Anharmonic zero-point energy of HBF

In dimensionless normal coordinates q ∈ ℝ³, without rotational and Coriolis terms, model HBF by H = Σωᵢ(pᵢ² + qᵢ²)/2 + V₃ + V₄ + 1.5Σqᵢ⁶, with pᵢ = −i∂ᵢ. In cm⁻¹, ω₁ = 2518 (B–H stretch), ω₂ = 1320 (B–F stretch) and ω₃ = 1001 (bend), and

V₃ = −284q₁³ + 32q₁q₂² − 116q₁q₂q₃ + 165q₁q₃² − 83q₂³ − 31q₂²q₃ − 19q₃³,
V₄ = 40q₁⁴ − 10q₁²q₂² + 51q₁²q₂q₃ − 98q₁²q₃² + 15q₁q₃³ + 7.2q₂⁴ + 1.8q₂²q₃² + 5.6q₃⁴.

These are the leading terms, rounded, of a fit to B3LYP/def2-TZVPP gradients, and the sextic wall is added by hand. Bound the lowest eigenvalue E. All claims are about this model, not about experiment.

Bounds, including any figure marked "at least", are rounded outwards (lower ones down, upper ones up), and the threshold for t is rounded up. Widths and percentages come from the printed numbers.

The wall is needed. Without it, the potential along q = t(1, 0, 1) is 1759.5t² − 138t³ − 37.4t⁴, negative beyond t = 5.26, so a wave packet moved out there has arbitrarily low energy.

The harmonic ground state has energy 2419.5, plus ¾(40 + 7.2 + 5.6) + ¼(−10 − 98 + 1.8) = 13.05 from V₄ and 8.4375 from the wall. So E ≤ 2440.9875. At second order, V₃'s mean slopes lower this by 327.5²/5036 + 124.5²/2640 + 44²/2002 = 28.14, and its three-quantum states by 11.37 (8.01 from q₁³). The result, 2401.48, is no bound.

For polynomials Wᵢ(q), ‖(∂ᵢ + Wᵢ)ψ‖² ≥ 0 says that pᵢ² ≥ ∂ᵢWᵢ − Wᵢ². So E ≥ L if the potential plus Σωᵢ(∂ᵢWᵢ − Wᵢ²)/2 − L is a sum of squares. A semidefinite program finds W and a Gram matrix of size 20, which are then made exact and checked. The slack is the distance from L to the best upper bound, 2404.19, relative to the 36.8 by which the harmonic state lies above that.

terms in Wᵢ | coefficients | L | slack | time
linear | 12 | 1859.8 | 1480% | 90 ms
linear, and qᵢ², qᵢ³ | 18 | 2189.4 | 584% | 90 ms
any quadratic (without qᵢ³) | 30 | 2088.9 | 857% | 100 ms
cubic in qᵢ and one other mode | 48 | 2369.3 | 95% | 100 ms
any cubic | 60 | 2397.9 | 17% | 200 ms

Ritz's method gives E ≤ 2413.94 with up to 2 quanta (10 states), 2404.32 with up to 4 quanta (35 states), 2404.20 with up to 6 quanta (84 states) and 2404.19 with up to 14 quanta (680 states).

The last certificate's largest terms are

W₁ ≈ 0.995q₁ − 0.11q₁² − 0.091 + 0.03q₃² − 0.019q₂q₃
W₂ ≈ 1.005q₂ − 0.062 − 0.061q₂² − 0.029q₁q₃ − 0.016q₂q₃
W₃ ≈ 0.991q₃ + 0.086q₁q₃ − 0.049q₁²q₃ − 0.03q₁q₂ − 0.029

To first order, −284q₁³ calls for 3·(−284)/7554 = −0.11 as the coefficient of q₁² in W₁; the optimum has −0.11. The dual program is a relaxation: it minimizes the energy over moments of q that obey just these inequalities. The next table gives the fall in L when one Wᵢ alone is kept linear, and uncertified moments for linear W / cubic W / the best Ritz state.

mode | loss | ⟨q⟩ | ⟨q²⟩ | ⟨q⁴⟩
1 (2518) | 210 | −0.006 / 0.129 / 0.125 | 0.647 / 0.538 / 0.530 | 7.83 / 0.81 / 0.87
2 (1320) | 54 | −0.019 / 0.091 / 0.088 | 0.617 / 0.510 / 0.506 | 3.45 / 0.78 / 0.77
3 (1001) | 9.9 | 0.135 / 0.042 / 0.042 | 0.811 / 0.509 / 0.506 | 11.02 / 0.79 / 0.76

Of the first row's slack, the second row (one-mode terms) removes 61%, and the fourth (those and pairs of modes) 94%. For this model of HBF, 2397.9 ≤ E ≤ 2404.19, a width of 0.26% of E. The harmonic value 2419.5 is too high by at least 15, and the second-order one is not excluded. With the wall raised from 1.5, the same methods give [2409, 2422] (width 13) at 4.5 and [2444, 2473] (width 29) at 15.

Gaps and ratios use the printed bounds unless stated. Intermediate decimals and uncertified values are each rounded from full precision. The final lower bound is the row 'any cubic', and needs its whole certificate, not just the terms printed.